Density-matrix conditions for a C₁₂H₁₂ dication with one pentagon in the extended Hubbard model

The neutral parent is C₁₂H₁₂, with the SMILES [CH2]C(=C)C=C1C=CC=C1C([CH2])=C. Its 12 carbons, numbered in that order, have one π orbital each, and the 12 bonds are 1–2–3, 4–5–…–11, 2–4, 5–9 and 10–12. The Hamiltonian is H = −t Σ hᵢⱼ + U Σ nᵢ↑nᵢ↓ + V Σ (nᵢ − 1)(nⱼ − 1), where hᵢⱼ = Σσ (c†ᵢσ cⱼσ + h.c.) hops along a bond. Here t = 1, U = 3 and V = 0.5 on the bonds, so energies are in units of t.

We bound E₀, the lowest energy of this finite lattice model with 10 π electrons and any spin, by minimizing ⟨H⟩ under conditions that every two-electron density matrix obeys. The dual solutions are verified in interval arithmetic.

Bounds are rounded outwards (lower ones down, upper ones up). Gaps, gains and their percentages come from the printed numbers.

The Hückel levels are −2.327, −1.784, −1.497, −0.869, −0.515, 0 (twice), 0.189, 1.199, 1.561, 1.846 and 2.197, so 10 free electrons close a shell below a gap of 0.515. The best determinant found, with Sᶻ = 1, gives E₀ ≤ −8.817 and a Lanczos vector of spin 1 over 627,264 determinants gives E₀ ≤ −9.696, a correlation energy of 0.879.

Averaged over spin rotations and the four permutations of the atoms that preserve H, the one- and two-electron density matrices have 2967 distinct entries, which fix ⟨H⟩ and are tied by ⟨Σnᵢ⟩ = 10 and ⟨c†c(Σnᵢ − 10)⟩ = 0. Condition D asks for ⟨A†A⟩ ≥ 0 for every combination A of products cc, which gives blocks of 78 singlet and 66 triplet pairs. Alone, it lets all 45 electron pairs take the ground state of two electrons with the one-body terms divided by 9, after the products of charges are expanded. That energy is at least −0.7164 for a singlet and −0.7142 for a triplet, so E₀ ≥ 6 + 45×(−0.7164) = −26.2380. This puts 6.69 electrons in one orbital.

Q does the same for c†c†, and G for c†c less a constant, with 144 charge and 144 spin operators. T1 and T2 ask for ⟨A†A + AA†⟩ ≥ 0 with A made of ccc or of c†cc, in which three-electron terms cancel. Here their terms lie on at most two atoms or on one of the 16 connected triples. Symmetry splits the blocks further.

conditions | largest block | seconds | E₀ ≥ | gap/correlation energy
DQ | 57 | 9.4 | −11.717 | 230%
DG | 102 | 22 | −10.318 | 71%
DQG | 102 | 25 | −10.245 | 62%
DQG + T1 | 118 | 31 | −10.114 | 48%
DQG + T2 terms within a bond | 102 | 24 | −10.245 | 62%
DQG + T2 terms on any two atoms | 286 | 36 | −10.177 | 55%
DQG + T1 + T2 | 364 | 68 | −10.016 | 36%

The optima found violate the missing conditions by these lowest eigenvalues, for A with a unit vector of coefficients over distinct products of spin orbitals.

optimum | Q (singlet, triplet) | G (charge, spin) | T1 (spin ½, 3/2) | T2 (spin ½, 3/2)
D | −3.8, −3.8 | −18, −27 | −3.4, −1.6 | −14, −14
DQ | imposed | −0.68, −0.15 | −0.21, −0.015 | −0.47, −0.23
DG | −0.076, −0.010 | imposed | −0.059, −0.019 | −0.057, −0.016
DQG | imposed | imposed | −0.033, −0.016 | −0.026, −0.017
DQG + T1 | imposed | imposed | imposed | −0.014, −0.013

A most violated T2 operator at the DQG optimum has 8%, 69% and 23% of its weight on one, two and three atoms. Of the 0.229 that T1 and T2 gain together, T1 alone brings 57% and T2 within bonds 0%. Taking one block out of DQG lowers its unrounded bound by 0.973 for G's charge block, 0.477 for D's singlets, 0.271 for G's spin block, 0.067 for Q's singlets, 0.027 for D's triplets and 0.003 for Q's triplets. Some of the uncertified optimal moments compare with the symmetry-averaged trial state's as follows.

moment | DQ | DQG | all five | trial state
⟨n₁⟩ | 0.762 | 0.743 | 0.728 | 0.571
⟨n₂⟩ | 0.910 | 0.899 | 0.901 | 0.882
⟨n₄⟩ | 0.831 | 0.810 | 0.817 | 0.818
⟨n₅⟩ | 0.905 | 0.920 | 0.919 | 0.928
⟨n₆⟩ | 0.836 | 0.840 | 0.850 | 0.840
⟨n₁↑n₁↓⟩ | 0.014 | 0.022 | 0.028 | 0.019
⟨n₂↑n₂↓⟩ | 0.093 | 0.130 | 0.143 | 0.150
⟨n₄↑n₄↓⟩ | 0.040 | 0.063 | 0.077 | 0.083
⟨n₅↑n₅↓⟩ | 0.079 | 0.123 | 0.135 | 0.147
⟨n₆↑n₆↓⟩ | 0.040 | 0.057 | 0.072 | 0.082
⟨h₁₂⟩ | 1.113 | 1.131 | 1.131 | 1.209
⟨h₂₄⟩ | 0.857 | 0.814 | 0.856 | 0.729
⟨h₄₅⟩ | 1.081 | 1.228 | 1.256 | 1.357
⟨h₅₆⟩ | 0.885 | 0.868 | 0.868 | 0.809
⟨h₅₉⟩ | 0.767 | 0.777 | 0.791 | 0.739
⟨S₁·S₂⟩ | −0.329 | −0.236 | −0.210 | −0.185
⟨S₂·S₄⟩ | −0.212 | −0.124 | −0.119 | −0.074
⟨S₄·S₅⟩ | −0.325 | −0.281 | −0.277 | −0.311
⟨S₅·S₆⟩ | −0.223 | −0.142 | −0.133 | −0.095
natural occupation 4 | 1.628 | 1.715 | 1.721 | 1.830
natural occupation 5 | 1.004 | 1.057 | 1.087 | 1.000
natural occupation 6 | 0.503 | 0.552 | 0.543 | 0.994
natural occupation 7 | 0.479 | 0.499 | 0.472 | 0.127

As the electron number N varies, the first three rungs give these lower bounds.

N | best determinant | trial spin | E₀ ≤ | DQ | DG | DQG | last gap/correlation energy
10 | −8.817 | 1 | −9.696 | −11.717 | −10.318 | −10.245 | 62%
11 | −8.355 | 1/2 | −9.166 | −11.270 | −9.785 | −9.687 | 64%
12 | −7.427 | 1 | −8.309 | −10.238 | −8.755 | −8.675 | 41%
13 | −5.717 | 3/2 | −6.494 | −8.406 | −7.147 | −6.919 | 55%
14 | −3.232 | 1 | −4.054 | −5.954 | −5.097 | −4.581 | 64%